Bound states of a waveguide junction with three leads

· · ← A B · ↑
· · · C D E F
· G H I J · ·
K L · · M N ·
↓ · · · O · ·

A to O are unit squares. Each arrow continues its row or column to infinity. With hard walls, bound the eigenvalues λₙ of −∇² below the continuum.

Bounds are rounded outwards (lower ones down, upper ones up). Gaps and binding energies come from the printed numbers.

The leads are 1 wide, so the continuum's edge is π² = 9.869604. Hersch's method gives each shared border its own number p, and adds p∫ψ² over that border to the energy on one side and −p∫ψ² on the other, which changes nothing in total. Each piece then separates into intervals with these Robin coefficients at their ends (∞ at walls), and λ₁ is at least the lowest piece's level. The table gives each interval's two coefficients and its ground state, with rounded constants and coordinates measured within the piece, and adds up the exact levels, each rounded down.

piece | x ends: ground state | y ends: ground state | level ≥
A | (2.64, −0.2): sin(1.01x + 0.37) | (−0.3, ∞): sin(1.35(1−y)) | 1.01 + 1.82 = 2.83
B | (0.2, ∞): sin(1.69(1−x)) | (−1, ∞): (1−y) | 2.85
C | (∞, 0): sin(πx/2) | (0.1, 0.3): cos(0.615y − 0.16) | 2.46 + 0.37 = 2.83
D | (0, 2.6): cos(1.15x) | (0.8, 1): cos(1.25y − 0.57) | 1.33 + 1.55 = 2.88
E | (−2.6, 1.8): cosh(2.61(1−x) + 0.85) | (∞, ∞): sin(πy) | −6.79 + 9.86 = 3.07
F | (−1.8, ∞): sinh(1.68(1−x)) | (∞, 2.64): sin(2.40y) | −2.82 + 5.77 = 2.95
G | (∞, −1.5): sinh(1.29x) | (1.6, ∞): sin(2.20(1−y)) | −1.66 + 4.83 = 3.17
H | (1.5, −2.6): cosh(2.61x + 0.66) | (∞, ∞): sin(πy) | −6.80 + 9.86 = 3.06
I | (2.6, −0.4): sin(0.810x + 0.30) | (∞, −0.1): sin(1.50y) | 0.65 + 2.26 = 2.91
J | (0.4, ∞): sin(1.79(1−x)) | (1.7, −0.8): sinh(0.596y + 0.37) | 3.20 − 0.36 = 2.84
K | (∞, −1.8): sinh(1.68x) | (2.64, ∞): sin(2.40(1−y)) | −2.82 + 5.77 = 2.95
L | (1.8, ∞): sin(2.25(1−x)) | (∞, −1.6): sinh(1.43y) | 5.04 − 2.04 = 3.00
M | (∞, 2.6): sin(2.40x) | (2.6, −1.7): sinh(1.67y + 0.76) | 5.74 − 2.81 = 2.93
N | (−2.6, ∞): sinh(2.57(1−x)) | (∞, ∞): sin(πy) | −6.61 + 9.86 = 3.25
O | (∞, ∞): sin(πx) | (∞, −2.6): sinh(2.57y) | 9.86 − 6.61 = 3.25

The leads at A, F and K, with p = −2.64, have π² − 2.64² ≥ 2.90. So λ₁ ≥ 2.83.

Cutting off a lead 1.5 widths down with a Robin wall of coefficient κ leaves a tail that costs at least its threshold minus κ². So λₙ is at least the smaller of that and the cut region's n-th level, which finite elements bound by Lehmann–Goerisch. The same functions, with tails that decay at the rate κ, give upper bounds. Binding is the edge minus the upper bound.

n | κ | lower | upper | binding/edge | gap/binding
1 | 2.603 | 3.08913 | 3.08916 | 68.7% | 0.00044%
2 | 1.957 | 6.03647 | 6.03653 | 38.8% | 0.0016%
3 | 1.337 | 8.07888 | 8.07916 | 18.1% | 0.016%
4 | 1.298 | 8.18193 | 8.18224 | 17.1% | 0.018%
5 | 1.233 | 8.34710 | 8.34743 | 15.4% | 0.022%
6 | 0.7096 | 9.36570 | 9.36580 | 5.10% | 0.020%
7 | 0.09442 | 9.86055 | 9.86067 | 0.091% | 1.3%

Neumann cuts at the arrows' tails leave level 8 at or above 10.86, so exactly seven levels lie below the edge. The maps give the trial probabilities in percent (uncertified), with the sign of ψ, or ± where both signs matter.

n = 1, with under 1% in the leads:
 ·  ·  ·  9  9  ·  ·
 ·  ·  · 26 33  1 <1
 · <1 <1 11 11  ·  ·
<1 <1  ·  · <1 <1  ·
 ·  ·  ·  · <1  ·  ·

n = 2, with 1% in the leads:
  ·   ·   · −21 −15   ·   ·
  ·   ·   ·  ±8  ±7  <1  <1
  ·  <1  +1 +19 +22   ·   ·
 <1  <1   ·   ·  +5  +1   ·
  ·   ·   ·   ·  <1   ·   ·

n = 3, with 3% in the leads:
  ·   ·   ·  <1  +1   ·   ·
  ·   ·   ·  −3  +2  +1  <1
  · −13  −7  −7  +4   ·   ·
−11 −17   ·   · +23  +5   ·
  ·   ·   ·   ·  +3   ·   ·

n = 4, with 4% in the leads:
  ·   ·   ·  +6  +1   ·   ·
  ·   ·   ·  ±1  −4  −1  <1
  ·  +8  +2  <1  ±4   ·   ·
 +9 +13   ·   · +34  +8   ·
  ·   ·   ·   ·  +5   ·   ·

n = 5, with 6% in the leads:
  ·   ·   · −11  +2   ·   ·
  ·   ·   ·  −9 +26 +12  +4
  ·  +3  ±1 −10  ±2   ·   ·
 +6  +8   ·   ·  <1  <1   ·
  ·   ·   ·   ·  <1   ·   ·

n = 6, with 35% in the leads:
  ·   ·   ·  +2  −1   ·   ·
  ·   ·   ·  +1  −3 +11 +42
  ·  <1  +1  +2  −1   ·   ·
 −1  <1   ·   ·  <1  <1   ·
  ·   ·   ·   ·  <1   ·   ·

n = 7, with 73% in the leads:
 ·  ·  · <1 +1  ·  ·
 ·  ·  · <1 ±1 <1 <1
 · +9 +6 ±1 <1  ·  ·
−8 ±1  ·  · <1 <1  ·
 ·  ·  ·  · <1  ·  ·